Combining N-representability conditions on a budget: 10 electrons in 8 orbitals of disulfane with its S1–S2 bond stretched to 2.95 Å

Disulfane (H₂S₂, SMILES SS, with its heavy atoms numbered from the left), with its S1–S2 bond stretched from 2.04 to 2.95 Å. Bond lengths in Å: S1–H3, S2–H4 1.34. We keep 10 electrons in 8 localized RHF/cc-pVDZ orbitals, and freeze the other 24. Filled in the mean field: 1 = σ(S1–H3), 2 = σ(S2–H4), 3 = σ(S1–S2), 4 = p(S1), 5 = p(S2). Empty: 6 = σ*(S1–S2), 7 = σ*(S1–H3), 8 = σ*(S2–H4).

H = Σ h_pq E_pq + ½ Σ (pq|rs)(E_pq E_rs − δ_qr E_ps), where E_pq = a_p†a_q + b_p†b_q, and a and b annihilate up and down electrons. Our bounds are for this finite model, defined by these rounded integrals, with h_pq = h_qp, (pq|rs) = (qp|rs) = (rs|pq) and all others zero. Repulsion integrals under 6 were replaced by their mean field. All energies are in millihartree.
h11 = −3328, h22 = −3328, h33 = −3081, h44 = −2893, h55 = −2893, h66 = −2953, h77 = −2524, h88 = −2524, h12 = −2, h13 = −51, h15 = 1, h16 = −52, h17 = −186, h23 = −51, h24 = −1, h26 = 52, h28 = −186, h37 = −21, h38 = −21, h45 = 1, h48 = −4, h57 = 4, h67 = −11, h68 = 11, h78 = −3
(11|11) = 637, (11|22) = 152, (11|33) = 287, (11|44) = 401, (11|55) = 161, (11|66) = 290, (11|77) = 546, (11|88) = 151, (22|22) = 637, (22|33) = 287, (22|44) = 161, (22|55) = 401, (22|66) = 290, (22|77) = 151, (22|88) = 546, (33|33) = 365, (33|44) = 303, (33|55) = 303, (33|66) = 348, (33|77) = 277, (33|88) = 277, (44|44) = 471, (44|55) = 168, (44|66) = 308, (44|77) = 381, (44|88) = 160, (55|55) = 471, (55|66) = 308, (55|77) = 160, (55|88) = 381, (66|66) = 354, (66|77) = 281, (66|88) = 281, (77|77) = 527, (77|88) = 150, (88|88) = 527
(13|13) = 13, (14|14) = 28, (16|16) = 14, (17|17) = 130, (23|23) = 13, (25|25) = 28, (26|26) = 14, (28|28) = 130, (34|34) = 14, (35|35) = 14, (36|36) = 129, (37|37) = 9, (38|38) = 9, (46|46) = 14, (47|47) = 20, (56|56) = 14, (58|58) = 20, (67|67) = 12, (68|68) = 12
(11|15) = 6, (11|17) = −41, (11|26) = −7, (11|28) = 9, (11|36) = 108, (11|37) = 13, (11|57) = −6, (22|16) = 7, (22|17) = 9, (22|24) = −6, (22|28) = −41, (22|36) = −108, (22|38) = 13, (22|48) = 6, (33|13) = 11, (33|16) = 11, (33|17) = 40, (33|23) = 11, (33|26) = −11, (33|28) = 40, (44|17) = 69, (44|23) = 6, (44|26) = −8, (44|28) = 9, (44|36) = 115, (44|48) = −7, (55|13) = 6, (55|16) = 8, (55|17) = 9, (55|28) = 69, (55|36) = −115, (55|57) = 7, (66|13) = 6, (66|16) = 6, (66|17) = 45, (66|23) = 6, (66|26) = −6, (66|28) = 45, (77|17) = −57, (77|26) = −7, (77|28) = 9, (77|36) = 101, (77|37) = 10, (77|57) = −6, (88|16) = 7, (88|17) = 9, (88|28) = −57, (88|36) = −101, (88|38) = 10, (88|48) = 6
(13|16) = 13, (13|17) = 6, (13|37) = 8, (13|67) = 10, (14|47) = 20, (16|37) = 9, (16|67) = 11, (17|36) = 29, (23|26) = −13, (23|28) = 6, (23|38) = 8, (23|68) = −10, (25|58) = 20, (26|38) = −9, (26|68) = 11, (28|36) = −29, (34|46) = 13, (35|56) = −13, (37|67) = 10, (38|68) = −10

What is the best lower bound on the energy E of the lowest singlet that we can find, if the conditions that we add to P, Q and G may cost 8000 in all? The variational 2-RDM (two-electron reduced density matrix) lower bound, or bootstrap, is a semidefinite program. Its unknowns are the one- and two-body moments (expectation values), and it minimizes ⟨H⟩ under conditions that the true state meets. The moments that it finds, the minimizer, need not be those of any state. They can be taken real, and averaged over spin rotations. We start with the sum rules ⟨N⟩ = 10, ⟨E_pq N⟩ = 10⟨E_pq⟩ and ⟨S²⟩ = 0, and with ⟨O†O⟩ ≥ 0 for every O that removes two electrons (the P condition), adds two (Q) or moves one (G).

For orbital 1, say, α1 = a1†a1, β1 = b1†b1, α1′ = 1 − α1, n1 = E11, m1 = 2 − n1, S1 is its spin, and z1, s1 and d1 project on zero, single and double occupation. A configuration lists the number of electrons in each orbital. The upper bound comes from a truncated configuration-interaction (CI) trial state, here multireference CISD (up to two electrons moved from 22222000 or 22022200), at −18264.517. Its main configurations, with their weights rounded down, are 22222000 86.4%, 22022200 11.3%, 02222020 0.71%, 20222002 0.71%, 12122110 0.16%, 21122101 0.16%. We build several such states with the help of full CI, which is affordable here, and pick one with a small error. Full CI also guides the search, by showing how much is left to gain. Numbers are computed in floating point unless they are called proved. Proved bounds are rounded outwards. Unproved energies and gains can be off by 1 in their last digit, as we round them so that they add up. Working uses the printed numbers, an expectation value given without working uses the unrounded moments, and a 0 may be a small number rounded.

P, Q and G give −18268.737, which leaves a gap of 4.220. We show a few of the moments, rounded, in units of 10⁻⁴. We mostly pick ones that differ a lot from the trial state's, or that a test below depends on.
moment | meaning | trial state | minimizer
d8 | σ*(S2–H4) doubly occupied | 84 | 107
m4 | holes in p(S1) | 14 | 69
m5 | holes in p(S2) | 14 | 69
m1n7 | holes in σ(S1–H3) times electrons in σ*(S1–H3) | 342 | 409
m4n7 | holes in p(S1) times electrons in σ*(S1–H3) | 11 | 60
E71² | a pair from σ(S1–H3) to σ*(S1–H3) | −1783 | −1907
E32E86 | electrons from σ(S2–H4) to σ(S1–S2) and from σ*(S1–S2) to σ*(S2–H4) | 337 | 535
Against the trial state, the minimizer changes the terms of H that move no electrons by +4.67. Among the others, it saves most on moving a pair from σ(S1–H3) to σ*(S1–H3) (−1.61), then a pair from σ(S2–H4) to σ*(S2–H4) (−1.61), then two electrons from σ(S1–H3) and σ(S1–S2) to σ*(S1–S2) and σ*(S1–H3) (−1.44).
With K = n6 + n7 + n8 electrons excited, ⟨K(K − 1)⟩/⟨K⟩ would be 1 for double excitations alone. It is 1.06 in the trial state and 1.25 in the minimizer, whose excitations come in larger bunches.

Erdahl's T1 condition is ⟨O†O + OO†⟩ ≥ 0 for any sum O of products of three annihilators. The three-body terms cancel. T2 is like T1, but for products of a creator followed by two annihilators. The negative eigenvalues of the whole T1 matrix, over spin orbitals, add up to −678 in those units, with most weight on products of the orbitals 167 (11%), 268 (11%), 137 (9%) and 238 (9%). Those of T2 add up to −4493, led by 6†17 (3%), 6†28 (3%), 7†67 (3%) and 8†68 (3%).

To find the numbered tests, we scan thousands of simple inequalities at the minimizer, and pick a few that it breaks, favouring short ones with a large estimated gain.

(1) An odd number of electrons in σ(S1–H3), p(S1) and σ*(S1–H3) leaves a net spin. With Y = m1 + m4 − n7 − 1 and T = S1 − S4 + S7, Y + 2Tz is odd, so its square is at least 1, and averaging over rotations gives 3Y² + 4T² ≥ 3.
⟨Y²⟩ = ⟨1 − m1 − m4 + 3 n7 + 2 z1 + 2 z4 + 2 d7 + 2 m1m4 − 2 m1n7 − 2 m4n7⟩ = 10000 − 209 − 69 + 3(217) + 2(96) + 2(26) + 2(107) + 2(26) − 2(409) − 2(60) = 9945
⟨T²⟩ = ⟨¾ s1 + ¾ s4 + ¾ s7 − 2 S1·S4 + 2 S1·S7 − 2 S4·S7⟩ = ¾(17) + ¾(17) + ¾(3) − 2(6) + 2(−1) − 2(0) = 13.75
⟨3Y² + 4T² − 3⟩ = 3(9945) + 4(13.75) − 30000 = −110, which is impossible. The trial state gives 92. Mixing in 110/202 ≈ 54% of the trial state would repair it, so alone it can close at most that much of the gap.

(2) This tests the amplitude for moving two electrons from σ(S2–H4) and σ*(S1–S2) to σ(S1–S2) and σ*(S2–H4) with the T2 operators u = b8†a2a8 and v = b6†a3a8, writing (u,v) for ⟨u†v + vu†⟩.
(u,u) = ⟨α2α8β8′ + α2′α8′β8⟩ = ⟨½ n8 − d8 + ⅔ S2·S8⟩ = ½(217) − 107 + ⅔(−1) ≈ 0.8
(v,v) = ⟨α3β6′α8 + α3′β6α8′⟩ = ⟨½ n8 + ¼ m3n6 − ¼ m3n8 − ¼ n6n8 + ⅓ S3·S6 + ⅓ S3·S8 + ⅓ S6·S8⟩ = ½(217) + ¼(4702) − ¼(113) − ¼(164) + ⅓(2) + ⅓(4) + ⅓(−7) ≈ 1214
(u,v) = ⟨−a3†b8†b6a2⟩ = ⟨−⅓ E32E86 − ⅙ E82E36⟩ = −⅓(535) − ⅙(−276) ≈ −132
For O = 11u + v, (O,O) = 121(0.8) + 1214 + 22(−132) ≈ −1593, which is impossible. The trial state gives 372.

(3) This tests the amplitude for moving a pair from σ(S1–H3) to p(S1) with the T1 operators u = a1b1a7 and v = a4b4a7.
(u,u) = ⟨α1β1α7 + α1′β1′α7′⟩ = ⟨½ n7 + z1 − ½ m1n7⟩ = ½(217) + 96 − ½(409) = 0
(v,v) = ⟨α4β4α7 + α4′β4′α7′⟩ = ⟨½ n7 + z4 − ½ m4n7⟩ = ½(217) + 26 − ½(60) = 104.5
(u,v) = ⟨a4†b4†b1a1⟩ = ⟨½ E41²⟩ = ½(85) = 42.5
For O = 3u − v, (O,O) = 9(0) + 104.5 − 6(42.5) = −150.5, which is impossible. The trial state gives 28.

(4) This tests the amplitude for moving a pair from σ(S1–S2) to σ*(S1–S2) with the T2 operators u = b8†a2a8, v = b6†a3a8 and w = b3†a6a8.
(u,u) = ⟨α2α8β8′ + α2′α8′β8⟩ = ⟨½ n8 − d8 + ⅔ S2·S8⟩ = ½(217) − 107 + ⅔(−1) ≈ 0.8
(v,v) = ⟨α3β6′α8 + α3′β6α8′⟩ = ⟨½ n8 + ¼ m3n6 − ¼ m3n8 − ¼ n6n8 + ⅓ S3·S6 + ⅓ S3·S8 + ⅓ S6·S8⟩ = ½(217) + ¼(4702) − ¼(113) − ¼(164) + ⅓(2) + ⅓(4) + ⅓(−7) ≈ 1214
(w,w) = ⟨β3′α6α8 + β3α6′α8′⟩ = ⟨1 − ½ m3 − ½ n6 − ½ n8 + ¼ m3n6 + ¼ m3n8 + ¼ n6n8 + ⅓ S3·S6 + ⅓ S3·S8 + ⅓ S6·S8⟩ = 10000 − ½(2356) − ½(2478) − ½(217) + ¼(4702) + ¼(113) + ¼(164) + ⅓(2) + ⅓(4) + ⅓(−7) ≈ 8719
(u,v) = ⟨−a3†b8†b6a2⟩ = ⟨−⅓ E32E86 − ⅙ E82E36⟩ = −⅓(535) − ⅙(−276) ≈ −132
(u,w) = ⟨−a6†b8†b3a2⟩ = ⟨−⅓ E62E83 − ⅙ E82E63⟩ = −⅓(584) − ⅙(619) ≈ −298
(v,w) = ⟨−a6†b6†b3a3⟩ = ⟨−½ E63²⟩ = −½(−6341) = 3170.5
For O = 15u + 4v − w, (O,O) = 225(0.8) + 16(1214) + 8719 + 120(−132) − 30(−298) − 8(3170.5) = −3941, which is impossible. The trial state gives 437.

T2′ extends T2 by letting each of its two squares add its own single annihilators, on any of the same orbitals, to O. Braces limit O to some orbitals. Three sets in braces give the orbitals for each of O's three factors. Doublet or quartet limits O to that spin. We can ask that a few orbitals have a positive reduced density matrix, with only the electron numbers and spins that the other orbitals can complete. Its higher moments are new unknowns, shared with any other condition on those orbitals.
A condition's cost is its number of Lagrange multipliers: one for an equation or inequality, and r(r + 1)/2 for each spin block with r rows, which makes 6304 for P, Q and G. Its least eigenvalue is that of its matrix at the current minimizer, in the moments' units, with a row for each distinct product of operators. Its gain is the rise in the bound when we add it and solve again. A density matrix has a row for each allowed state. Higher moments are chosen to make the least eigenvalue as large as possible, even where kept conditions share them.
These are the candidates, each tried on its own. Some come from the tests. The others are of types drawn at random, with any orbitals picked from many choices for a large estimated gain, at this minimizer or at the one with another candidate added.
condition | cost | least eigenvalue | gain
(a) (1) alone | 1 | – | 0.052
(b) (2) with any coefficients | 3 | −13 | 0.380
(c) doublet T1 on {8}{2,5}{2,5,7,8} | 55 | −15 | 0.348
(d) density matrix of {1,3,6,7} | 902 | −1.3 | 1.563
(e) T2 on {2,8}†{2,3,6}{3,6,7,8} | 991 | −48 | 1.056
(f) quartet T2 on {1,2,3,7,8}†{1,3,6,7}{2,3,6,7} | 1275 | −29 | 1.287
(g) T2′ on {1,3,6,7} | 2928 | −70 | 1.474
(h) T2 on {2,3,6,8}†{1,3,6,8}{2,3,6,8} | 5098 | −58 | 1.366

Do the gains add? We try some pairs.
conditions | cost | sum of their gains | gain together
(a) and (c) | 56 | 0.400 | 0.430
(a) and (d) | 903 | 1.615 | 1.563
(a) and (f) | 1276 | 1.339 | 1.287
(b) and (d) | 905 | 1.943 | 1.940
(b) and (e) | 994 | 1.436 | 1.056
(b) and (f) | 1278 | 1.667 | 1.556
(c) and (d) | 957 | 1.911 | 1.882
(c) and (f) | 1330 | 1.635 | 1.727
(c) and (h) | 5153 | 1.714 | 1.409
(d) and (g) | 3830 | 3.037 | 1.563
(e) and (g) | 3919 | 2.530 | 2.512
(e) and (h) | 6089 | 2.422 | 1.366
Of these pairs, (d) and (g) overlap most, by 1.474. (c) and (f) help each other most, by 0.092.

These are all the combinations that fit the budget and leave no room for another candidate.
conditions | cost | sum of their gains | gain together
(a), (b), (c), (d), (e), (f) and (g) | 6155 | 6.160 | 2.703
(a), (b), (c), (d), (e) and (h) | 7050 | 4.765 | 2.923
(a), (b), (c), (d), (f) and (h) | 7334 | 4.996 | 2.943
(a), (b), (c), (e), (f) and (h) | 7423 | 4.489 | 2.546
We keep (a), (b), (c), (d), (f) and (h). Adding up the separate gains would have chosen (a), (b), (c), (d), (e), (f) and (g), and lost 0.240.

The gap is now 1.277. What is still wrong with the minimizer? The unit is now 10⁻⁵.
moment | meaning | trial state | minimizer
m1n7 | holes in σ(S1–H3) times electrons in σ*(S1–H3) | 3420 | 3573
m1n8 | holes in σ(S1–H3) times electrons in σ*(S2–H4) | 1 | 1454
m4n7 | holes in p(S1) times electrons in σ*(S1–H3) | 111 | 349
n7n8 | electrons in σ*(S1–H3) times electrons in σ*(S2–H4) | 0 | 1690
E82E63 | electrons from σ(S2–H4) to σ*(S2–H4) and from σ(S1–S2) to σ*(S1–S2) | 4549 | 5662
Against the trial state, the minimizer changes the terms of H that move no electrons by +1.89. Among the others, it saves most on moving two electrons from σ(S2–H4) and σ(S1–S2) to σ*(S1–S2) and σ*(S2–H4) (−0.68), then an electron from σ(S1–S2) to σ*(S1–S2) (−0.55), then a pair from σ(S1–H3) to σ*(S1–H3) (−0.50).

The negative eigenvalues of T1 add up to −4315, led by 128 (11%), 367 (9%), 238 (8%) and 258 (8%). Those of T2 add up to −28237, led by 6†28 (3%), 8†28 (3%), 7†28 (3%) and 4†23 (2%).

(5) This tests the spins and occupations of σ(S1–H3), p(S1) and σ*(S1–H3) with the T1 operators u = a1b4a7, v = a1a4b7 and w = b1a4a7.
(u,u) = ⟨α1β4α7 + α1′β4′α7′⟩ = ⟨½ n7 + ¼ m1m4 − ¼ m1n7 − ¼ m4n7 − ⅓ S1·S4 + ⅓ S1·S7 − ⅓ S4·S7⟩ = 0
(v,v) = ⟨α1α4β7 + α1′α4′β7′⟩ = ⟨½ n7 + ¼ m1m4 − ¼ m1n7 − ¼ m4n7 + ⅓ S1·S4 − ⅓ S1·S7 − ⅓ S4·S7⟩ = 20
(w,w) = ⟨β1α4α7 + β1′α4′α7′⟩ = ⟨½ n7 + ¼ m1m4 − ¼ m1n7 − ¼ m4n7 − ⅓ S1·S4 − ⅓ S1·S7 + ⅓ S4·S7⟩ = 39
(u,v) = ⟨−a4†b7†b4a7⟩ = ⟨⅔ S4·S7⟩ = 20
(u,w) = ⟨−a1†b4†b1a4⟩ = ⟨⅔ S1·S4⟩ = 1
(v,w) = ⟨−a1†b7†b1a7⟩ = ⟨⅔ S1·S7⟩ = −19
For O = 3u − 2v − w, (O,O) = 9(0) + 4(20) + 39 − 12(20) − 6(1) + 4(−19) = −203, which is impossible. The trial state gives 546.

(6) An odd number of electrons in p(S1) and σ*(S1–H3) leaves a net spin. With Y = 2 m1 + m4 − n7 − 1 and T = S4 − S7, Y + 2Tz is odd, so 3Y² + 4T² ≥ 3.
⟨Y²⟩ = ⟨1 − m4 + 3 n7 + 8 z1 + 2 z4 + 2 d7 + 4 m1m4 − 4 m1n7 − 2 m4n7⟩ = 100000 − 508 + 3(1989) + 8(848) + 2(208) + 2(892) + 4(25) − 4(3573) − 2(349) = 99553
⟨T²⟩ = ⟨¾ s4 + ¾ s7 − 2 S4·S7⟩ = ¾(92) + ¾(205) − 2(30) ≈ 163
⟨3Y² + 4T² − 3⟩ = 3(99553) + 4(163) − 300000 = −689, which is impossible. The trial state gives 177.

Leaving out each addition in turn would lose 0.002, 0.000, 0.027, 0.397, 0.020 and 0.720. So (2) with any coefficients could now be dropped. For comparison, P, Q and G would leave 2.062 with all of T1 at a cost of 15792, or 0.379 with all of T2′ at a cost of 164856.

For the conditions that we kept, the Lagrange multipliers write H as a constant plus terms with nonnegative expectation values (a sum-of-squares certificate, too long to print). Rounding them and the trial state, checking in exact arithmetic and rounding the result outwards proves −18265.794 ≤ E ≤ −18264.516.
Evaluating the certificate in the trial state shows where the remaining gap is, rounded so as to add up: 0.160 in P, 0.358 in Q, 0.490 in G, 0.019 in (1), 0.041 in doublet T1 on {8}{2,5}{2,5,7,8}, 0.127 in the density matrix of {1,3,6,7}, 0.013 in quartet T2 on {1,2,3,7,8}†{1,3,6,7}{2,3,6,7} and 0.069 in T2 on {2,3,6,8}†{1,3,6,8}{2,3,6,8}. The other condition has under 0.001. Full CI gives −18264.862, so 0.345 of the gap is the trial state's own error.